Moment hierarchy for the transverse-field Ising antiferromagnet on the anisotropic triangular lattice, J = (0.5, 1), h = 1

Spins 1/2 with Pauli matrices X, Y, Z sit on the infinite anisotropic triangular lattice. Its 2D cell has one site (A), and A(0,1) is A shifted by (0,1) cells. Each cell's three bonds form two symmetry classes:
class 1, J₁ = 0.5: A–A(0,1), A–A(1,−1) (making a connected net)
class 2, J₂ = 1: A–A(1,0) (making chains)
H = Σ J ZᵢZⱼ − h Σ Xᵢ counts each bond once, with h = 1. Bound the ground-state energy per site, e.

Bounds and proved ranges are rounded outwards (lower ends down, upper ends up). Gaps and percentages come from the printed numbers.

Let z₁, z₂ be the means of ⟨ZZ⟩ over each class and x that of ⟨X⟩ over the sites. Then e = z₁ + z₂ − x. Squares give a first bound. Products are symmetrized, so that anticommuting strings cancel, and a string outside H is bounded by ±1.
Call A site 0 and A(0,1), A(0,−1), A(1,−1), A(−1,1), A(1,0), A(−1,0) sites 1 to 6, with T₁ = Z₀Z₁+Z₀Z₂+Z₀Z₃+Z₀Z₄, T₂ = Z₀Z₅+Z₀Z₆ and T₃ = X₀. For V = −1.6 − 0.2 T₁ − 0.5 T₂ + T₃,
  0 ≤ V² = 2.56 + 0.64 T₁ + 1.6 T₂ − 3.2 T₃ + 0.04 T₁² + 0.2 T₁T₂ − 0.4 T₁T₃ + 0.25 T₂² − T₂T₃ + T₃².
On average T₁ = 4z₁, T₂ = 2z₂, T₃ = x, T₁² ≤ 12 + 4z₂, T₁T₂ ≤ 4 + 4z₁, T₁T₃ = 0, T₂² ≤ 4, T₂T₃ = 0 and T₃² = 1, so 3.36 z₁ + 3.36 z₂ − 3.2 x ≥ −5.84.
Multiplying by 25/84 gives e ≥ −1.7381 + R, with the remainder R = −0.04762 x (rounded away from zero). Since x ≤ 1, R ≥ −0.04762. So e ≥ −1.7858.

Any state bounds e from above. These repeat a unit along the given cell vectors, perhaps with commuting or disjoint gates on top, so that interval arithmetic can evaluate them on the infinite lattice.
optimized unit | repeated by | e ≤
two unentangled spins | (1,1) (1,−1) | −1.25 + 10⁻⁶
two spins with 6 commuting gates exp(−iθSᶻSᶻ), one a bond, in local axes | (1,1) (1,−1) | −1.2714
one 16-site cluster | (4,−4) (2,2) | −1.2708
one 16-site cluster joined by four 4-site gates | (4,−4) (2,2) | −1.2819

The matrix ⟨P†Q⟩ over any list of operators is positive semidefinite in every state. A ground state averaged over symmetries keeps its energy, so entries can be equated under translations and 4 point operations, and many vanish or coincide by spin symmetries and time reversal. Optimizing over the remaining entries, or moments, is a semidefinite program, whose dual certificate is verified in interval arithmetic. The list is centred on A, with 1 included, and reach is the sum of an operator's sites' distances from the centre, in bonds. For example, with A, A(0,1), A(1,0), A(0,−1) as sites 0 to 3, the matrix's real part includes
P \ Q | Z₀ | Z₁ | Z₂ | Z₃ | iY₀
Z₀ | 1 | z₁ | z₂ | z₁ | x
Z₁ | z₁ | 1 | z₁ | ⟨Z₁Z₃⟩ | 0
Z₂ | z₂ | z₁ | 1 | ⟨Z₂Z₃⟩ | 0
Z₃ | z₁ | ⟨Z₁Z₃⟩ | ⟨Z₂Z₃⟩ | 1 | 0
iY₀ | x | 0 | 0 | 0 | 1

rung | operators added (how many) | moments | e ≥ | relative gap to −1.2819 | uncertified z₁, z₂, x | seconds
1 | X, Y, Z to reach 1 (21); H's own bond strings to reach 1 (6) | 26 | −1.4419 | 12% | −0.19, −0.65, 0.61 | <0.1
2 | X, Y, Z to reach 2 (57); H's own bond strings to reach 4 (42) | 158 | −1.4049 | 9.6% | −0.17, −0.65, 0.58 | <0.1
3 | other Pauli strings on bonds to reach 2 (96) | 480 | −1.3515 | 5.4% | −0.11, −0.58, 0.66 | 0.2
4 | products of spins two steps apart to reach 2 (189) | 1326 | −1.3393 | 4.5% | −0.10, −0.56, 0.67 | 2
5 | X, Y, Z to reach 4 (183); H's own bond strings to reach 6 (90); three-spin products to reach 2 (405) | 6897 | −1.3287 | 3.7% | −0.10, −0.56, 0.66 | 130
Three-spin products live on connected triples.

Starting from rung 4's −1.3393, each group of operators is either dropped or extended by one shell, and the extensions' gains were used to choose rung 5:
operators | e ≥ if dropped | next reach (how many) | moments | e ≥ if extended
X, Y, Z | −1.3432 | 3 (111) | 1740 | −1.3356
H's own bond strings | −1.3563 | 5 (72) | 1628 | −1.3386
other Pauli strings on bonds | −1.3522 | 3 (240) | 2280 | −1.3365
products of spins two steps apart | −1.3515 | 3 (405) | 2931 | −1.3373
three-spin products | absent | 2 (405) | 2040 | −1.3365
Dropping H's own bond strings costs most, 0.017 or 30% of that rung's gap. Of the extensions that were run, that of X, Y, Z gains most, 0.0037 or 6.4% of that rung's gap.

Rung 5 raises the −1.7858 worked out above to −1.3287, with a separate certificate that isn't printed. So −1.3287 ≤ e ≤ −1.2819, which is 0.0319 to 0.0787 below the unentangled state's −1.25. Diagonalizing 16 sites with periods (4,0) (2,−4) gives an uncertified −1.3170. Minimizing and maximizing a mean under rung 4 and e ≤ −1.2819 bounds it too.
symmetry-averaged mean | rung 5, uncertified | best trial state | proved range
z₁ | −0.101 | −0.040 | −0.241 to 0.013
z₂ | −0.565 | −0.540 | −0.815 to −0.282
x | 0.663 | 0.702 | 0.433 to 0.878
ZZ on A–A(1,1) (2 steps) | 0.235 | not run | −0.064 to 0.538
ZZ on A–A(1,−2) (2 steps) | 0.333 | not run | −0.711 to 0.765
ZZ on A–A(2,1) (3 steps) | −0.332 | not run | −0.686 to 0.157
ZZ on A–A(1,2) (3 steps) | 0.224 | not run | not run
ZZ on A–A(2,2) (4 steps) | −0.114 | not run | not run

At other values of h, rung 4 and a state with commuting gates, its repeating unit and angles chosen afresh for each row, give these bounds, beside the rung's uncertified means:
h | e ≥ | e ≤ | relative gap | z₁ | z₂ | x | ZZ on A–A(1,1)
0.25 | −1.0161 | −1.0157 | 0.039% | −0.0004 | −0.98 | 0.13 | 0.001
0.5 | −1.0699 | −1.0637 | 0.58% | −0.01 | −0.90 | 0.32 | 0.04
0.75 | −1.1852 | −1.1471 | 3.3% | −0.09 | −0.68 | 0.55 | 0.24
1.25 | −1.5205 | −1.4737 | 3.2% | −0.10 | −0.45 | 0.77 | 0.20
1.5 | −1.7232 | −1.6797 | 2.6% | −0.09 | −0.37 | 0.84 | 0.15
2 | −2.1665 | −2.1453 | 0.99% | −0.07 | −0.26 | 0.92 | 0.08